Three spinless fermions in a triple well, in one dimension

Three spinless fermions (ħ = m = 1) move in the continuum on the whole line, in the potential v(x) = −6/cosh²(x + 2.5) − 6.5/cosh²(x) − 6.5/cosh²(x − 2.5). They have the Gaussian repulsion w(r) = exp(−r²). E is the lowest level, and E′ the second level.

Bounds, including those on v and orbital energies, are rounded outwards (lower ones down, upper ones up). Tabulated gaps come from the printed numbers.

Cutting the line at ±7 with Neumann conditions can only lower E, and v ≥ −0.004 outside. With one, two or three particles out there, their repulsion dropped and the rest bounded as below, the energy is at least −10.599 − 0.004 = −10.603, −5.449 − 2 × 0.004 = −5.457 or −3 × 0.004 = −0.012. So a lower bound for |x| < 7 holds on the whole line, up to −10.603.

Inside the cuts, orbitals 1 to 5 have energies of at least −5.4484, −5.1811, −4.7752, −3.3676, −2.6924. Dropping w gives E ≥ −5.4484 − 5.1811 − 4.7752 = −15.4047.

A preliminary trial state gives E ≤ −15.33. Bazley's inequality w ≥ P[P(w + c)⁻¹P]⁻¹P − c holds for any projection P and shift c > 0. If P keeps the orbital products with energy under the cutoff −15.33 + 3c, all others stay at or above −15.33, and a finite matrix gives the bound. Projected singly, the pairs in the orbitals (1,2,3), even or odd under exchange, would trade means for harmonic means:
pair | number | ⟨w⟩ | 1/⟨1/(w + 0.5)⟩ − 0.5
(1,2) odd | 1 | 0.146 − 0.113 ≈ 0.033 | 0.024
(1,3) odd | 1 | 0.055 − 0.023 ≈ 0.032 | 0.023
(2,3) odd | 1 | 0.0133 − 0.0070 ≈ 0.0063 | 0.0043
First order is about −15.4047 + 0.033 + 0.032 + 0.0063 ≈ −15.333. The cutoff −13.83 keeps two states and gives −15.353. The best trial state's main configurations in the first eight orbitals have these uncertified weights.
orbitals | energy | in that matrix's lowest state | in the best trial state
(1,2,3) | −5.4484 − 5.1811 − 4.7752 = −15.4047 | 0.9996 | 0.9981
(1,2,4) | −5.4484 − 5.1811 − 3.3676 = −13.9971 | 0.0004 | 0.0007
(1,3,4) | −5.4484 − 4.7752 − 3.3676 = −13.5912 | left out | 0.0004
(2,3,5) | −5.1811 − 4.7752 − 2.6924 = −12.6487 | left out | 0.0002
all others | – | under 0.0005 | 0.0006

Rayleigh–Ritz with walls at ±7 gives upper bounds, and gaps are relative to w's effect, 0.0670.
c | cutoff | Neumann states | lower | upper | gap | time
0.5 | −13.83 | 2 | −15.353 | −15.334 | 28% | 20 ms
1 | −12.33 | 8 | −15.3421 | −15.3362 | 8.8% | 30 ms
2 | −9.33 | 38 | −15.3385 | −15.3373 | 1.8% | 30 ms
3 | −6.33 | 118 | −15.33784 | −15.33766 | 0.27% | 40 ms
7 | 5.67 | 1096 | −15.3377211 | −15.3377174 | 0.0055% | 0.56 s
So −15.3377211 ≤ E ≤ −15.3377174. Even without w, the enclosures of the orbital energies would leave a gap of 2.8×10⁻⁶. Removing particles in turn leaves two particles in [−10.59854, −10.59853], costing 4.7391774 to 4.7391911, then one particle in [−5.44838, −5.44837], costing 5.15015 to 5.15017.

The same method encloses the other states.
state | bound without w (inside the cuts) | main orbitals and weight | lower | upper | minus E
second level | −13.9971 | (1,2,4), 95% | −13.609252 | −13.609239 | [1.7284654, 1.7284821]
third level | −13.5912 | (1,3,4), 90% | −13.2881474 | −13.2881388 | [2.0495700, 2.0495823]

Other repulsions give:
w | E | E′ − E
0.1 exp(−r²) | [−15.39750, −15.39749] | [1.44280, 1.44282]
0.25 exp(−r²) | [−15.38702, −15.38700] | [1.49447, 1.49452]
0.5 exp(−r²) | [−15.37004, −15.37002] | [1.57725, 1.57732]
1.5 exp(−r²) | [−15.30733, −15.30731] | [1.85710, 1.85727]